Temple and Lehmann bounds for the Lorentzian-screened Coulomb potential in the s wave

In the continuum in three dimensions, H = −½∇² + V(r) in atomic units, with V(r) = −1/(r(1 + 0.5r²)). Bound the lowest level E with ℓ = 0, using N-term polynomials in r times r e^(−r) or in r² times r e^(−0.3r²) as reduced radial functions. Errors are relative to the binding energy.

Bounds are rounded outwards (lower ones down, upper ones up). Errors and the gap come from the printed numbers.

Temple's bound, E ≥ ⟨H⟩ − σ²/(ρ − ⟨H⟩) with σ² = ⟨H²⟩ − ⟨H⟩², follows from (H − E)(H − ρ) ≥ 0. It needs a ρ above ⟨H⟩ and no higher than the rest of this sector's spectrum. Bargmann's limit on the number of levels, ∫ r max(−V, 0) dr/0.5 ≈ 4.443, doesn't exclude a second one, but a validated node count does, so ρ = 0. For reference, node counting gives −0.19626242 < E < −0.19626241. The tables give the N-term Ritz upper bound, that state's variance and Temple bound, and Lehmann's lower bound. Brackets give errors from the middle of the node count's interval.

For u = r e^(−r), Hu/u = 1/r − 0.5 − 1/(r(1 + 0.5r²)). ⟨1/r⟩ = 1 and ⟨1/(r(1 + 0.5r²))⟩ ≈ 0.694552, so ⟨H⟩ ≈ −0.194552. The square is 1/r² − 1/r + 0.25 − 2/(r²(1 + 0.5r²)) + 1/(r(1 + 0.5r²)) + 1/(r²(1 + 0.5r²)²), so ⟨H²⟩ ≈ 2.000000 − 1.000000 + 0.250000 − 3.464111 + 0.694552 + 1.560579 ≈ 0.041020 and σ² ≈ 0.003170. Temple subtracts 0.003170/0.1946 ≈ 0.01629.
With u normalized and ru added, the matrices of 1, H and H² are S ≈ [[1, 1.5], [1.5, 3]], H ≈ [[−0.194552, −0.285889], [−0.285889, −0.110897]] and G ≈ [[0.0410201, 0.0951785], [0.0951785, 0.949396]]. From the unrounded entries, Ritz's equation is λ² − 0.217487λ − 0.0802099 ≈ 0. Lehmann's bound, the best Temple bound in the span, is the root below ρ of det(G − ρH − λ(H − ρS)), here λ² − 2.24136λ − 0.496787 ≈ 0.
N | Ritz | its σ² | its Temple bound | Lehmann
1 | −0.1945 (0.90%) | 0.00317 | −0.211 (7.5%) | −0.211 (7.5%)
2 | −0.1946 (0.85%) | 0.00238 | −0.207 (5.5%) | −0.2033 (3.6%)
3 | −0.19616 (0.052%) | 0.00388 | −0.216 (10%) | −0.2030 (3.4%)
4 | −0.196201 (0.031%) | 0.00235 | −0.209 (6.5%) | −0.1990 (1.4%)
6 | −0.196247 (0.0079%) | 0.000451 | −0.1986 (1.2%) | −0.19651 (0.13%)
8 | −0.1962613 (0.00057%) | 0.0000149 | −0.196338 (0.039%) | −0.196274 (0.0059%)
At N = 8 (1.7 s), the Ritz state's innermost 1% of probability carries 66% of σ², and its outermost 1% carries 2%.

For u = r e^(−0.3r²), Hu/u = 0.9 − 0.18r² − 1/(r(1 + 0.5r²)). ⟨r²⟩ = 5/2 = 2.5 and ⟨1/(r(1 + 0.5r²))⟩ ≈ 0.551625, so ⟨H⟩ ≈ −0.101625. The square is 0.81 − 0.324r² + 0.0324r⁴ − 1.8/(r(1 + 0.5r²)) + 0.36r/(1 + 0.5r²) + 1/(r²(1 + 0.5r²)²), so ⟨H²⟩ ≈ 0.810000 − 0.810000 + 0.337500 − 0.992924 + 0.232138 + 0.782970 ≈ 0.359684 and σ² ≈ 0.34936. Temple subtracts 0.34936/0.10162 ≈ 3.438.
Adding r²u gives S ≈ [[1, 2.5], [2.5, 10.4167]], H ≈ [[−0.101625, −0.269828], [−0.269828, 1.81369]] and G ≈ [[0.359684, 0.334998], [0.334998, 3.31459]]. From the unrounded entries, Ritz's equation is λ² − 0.505019λ − 0.0617096 ≈ 0. Lehmann's is λ² + 1.93019λ − 4.20025 ≈ 0.
N | Ritz | its σ² | its Temple bound | Lehmann
1 | −0.1016 (48%) | 0.349 | −3.54 (1700%) | −3.54 (1700%)
2 | −0.1017 (48%) | 0.343 | −3.48 (1670%) | −3.24 (1550%)
3 | −0.1568 (20%) | 0.317 | −2.18 (1010%) | −1.70 (766%)
4 | −0.158 (19%) | 0.3287 | −2.24 (1040%) | −1.67 (751%)
6 | −0.174 (11%) | 0.322 | −2.03 (934%) | −1.33 (578%)
8 | −0.181 (7.8%) | 0.314 | −1.92 (878%) | −1.162 (492%)
At N = 8 (1.5 s), the Ritz state's innermost 1% of probability carries 80% of σ², and its outermost 1% carries 1%.

With ρ = 0, the tables give at best −0.196274 ≤ E ≤ −0.1962613, a gap of 0.0065%.